Ground state of 7 particles with the Coulomb repulsion 1/r on a cone

7 identical classical particles lie on the cone z = 4ρ, ρ ≤ 1 (ρ is the distance from the z axis). Each of the 21 pairs adds v = 1/r, with r the straight-line distance. Enclose the lowest energy E₀ over all configurations.

Bounds, including the cost of any other n, are rounded outwards (lower ones down, upper ones up). Gaps come from the printed bounds.

The tangent in r² at r = 3.25 gives v ≥ 0.46153 − 0.014566r² (rounded outwards). All points lie in a ball of squared radius 289/64, so Σ_pairs r² ≤ 14161/64, and E₀ ≥ 6.46. A regular 7-gon at ρ = 1 has the distances 0.868, 1.564, 1.95. Unrounded, they give v = 1.152, 0.6395, 0.5129, so E₀ ≤ 16.14.

The best of 600 numerical descents (point group Cs), with its particles grouped by place on the meridian, and with distances and energies from the unrounded positions:
particles | ρ | z | azimuths φ (°) | nearest r | Σv within
1 | 0 | 0 | – | 1.171 | 0
1 | 0.284 | 1.136 | 316 | 1.171 | 0
1 | 0.546 | 2.183 | 136 | 1.336 | 0
4 | 1 | 4 | 0 89 183 272 | 1.38 to 1.41 | 3.830403
Pairs between rows add 0.853834 (1 with 2), 0.444373 (1 with 3), 0.970143 (1 with 4), 0.748531 (2 with 3), 1.314602 (2 with 4), 1.880724 (3 with 4). The total, verified and rounded up, gives E₀ ≤ 10.0427.

Let K(x, x′) = Σ_m K_m(s, s′) cos m(φ − φ′), s being the place on the meridian. If each K_m is a positive semidefinite form in a few functions of s, then Σ_ij K, with i = j included, is a sum of squares. Subtracting it and sharing the one-body terms among the pairs gives E₀ ≥ 21 min [v − 2K(x, x′) + W(x) + W(x′)] with W = −K(x, x)/6. With functions adapted to the trial configuration above, a semidefinite program picks K at sampled positions, and the minimum is then bounded rigorously on small cells that cover all positions. Its dual, the relaxed optimum, is a pair distribution that no configuration need have. The table gives its (uncertified) particle count and mean z in zones cut midway between the rows above. Gaps are relative to 7a|v′(a)| = 5.07, with a = 1.38 the median nearest distance.
functions for m = 0, 1, … | relaxed optimum | lower bound | gap | seconds
3 1 | 1.71 at ≈0, 0.49 at 1.5, 0.97 at 2.04, 3.83 at 3.98 | 9.191 | 17% | 5.3
5 2 1 | 1.16 at ≈0, 1.07 at 1.31, 0.8 at 2.29, 3.97 at 3.99 | 9.912 | 2.6% | 5.4
7 4 2 1 | 1 at ≈0, 1 at 1.14, 1.01 at 2.19, 3.99 at 4 | 10.0388 | 0.077% | 8.2
10 6 5 3 1 1 | 1 at ≈0, 1 at 1.13, 1.01 at 2.19, 3.99 at 4 | 10.0401 | 0.051% | 7.7
13 10 8 6 4 3 2 1 | 1 at ≈0, 1 at 1.13, 1.01 at 2.19, 3.99 at 4 | 10.0400 | 0.053% | 7.5
Where the bound falls, the larger basis gained less than was lost in solving and verifying.

A harmonic costs nothing on a thin ring where its own sum vanishes. On the trial's largest row, the unrounded angles give Σ_ij cos m(φ − φ′) = 0.01, 0.002, 0.05, 15.81, 0.15 for m = 1 to 5. Of the best kernel's gap of 0.0026 (with shares from unrounded values), 24% is the trial's Σ_ij K, led by m = 1 (17%) and m = 3 (7%). Passing from sampled positions to whole cells loses 56%, and the rest is pairs above the minimum.

The number n of particles with z < 3.125 is 3 in the trial and 3.01 in the best kernel's relaxed optimum. Once n is fixed, pairs with two, one or no particles there can have separate minima. For n = 3 a new kernel gives 3 × 0.4390873 + 12 × 0.480708 + 6 × 0.4925895 ≥ 10.0412. One more kernel is made for n = 0 to 2 together and one for n = 4 to 7 together (22 s in all), and each n takes the best bound from any kernel, the earlier ones included:
n | E, at least
0 | 11.4193
1 | 11.2395
2 | 10.4444
3 | 10.0412
4 | 10.3003
5 | 10.6446
6 to 7 | 10.9539
Every ground state thus has n = 3, and any other n costs at least 0.25 more. In all, 10.0412 ≤ E₀ ≤ 10.0427, a gap of 0.030% against the tangent's 71%.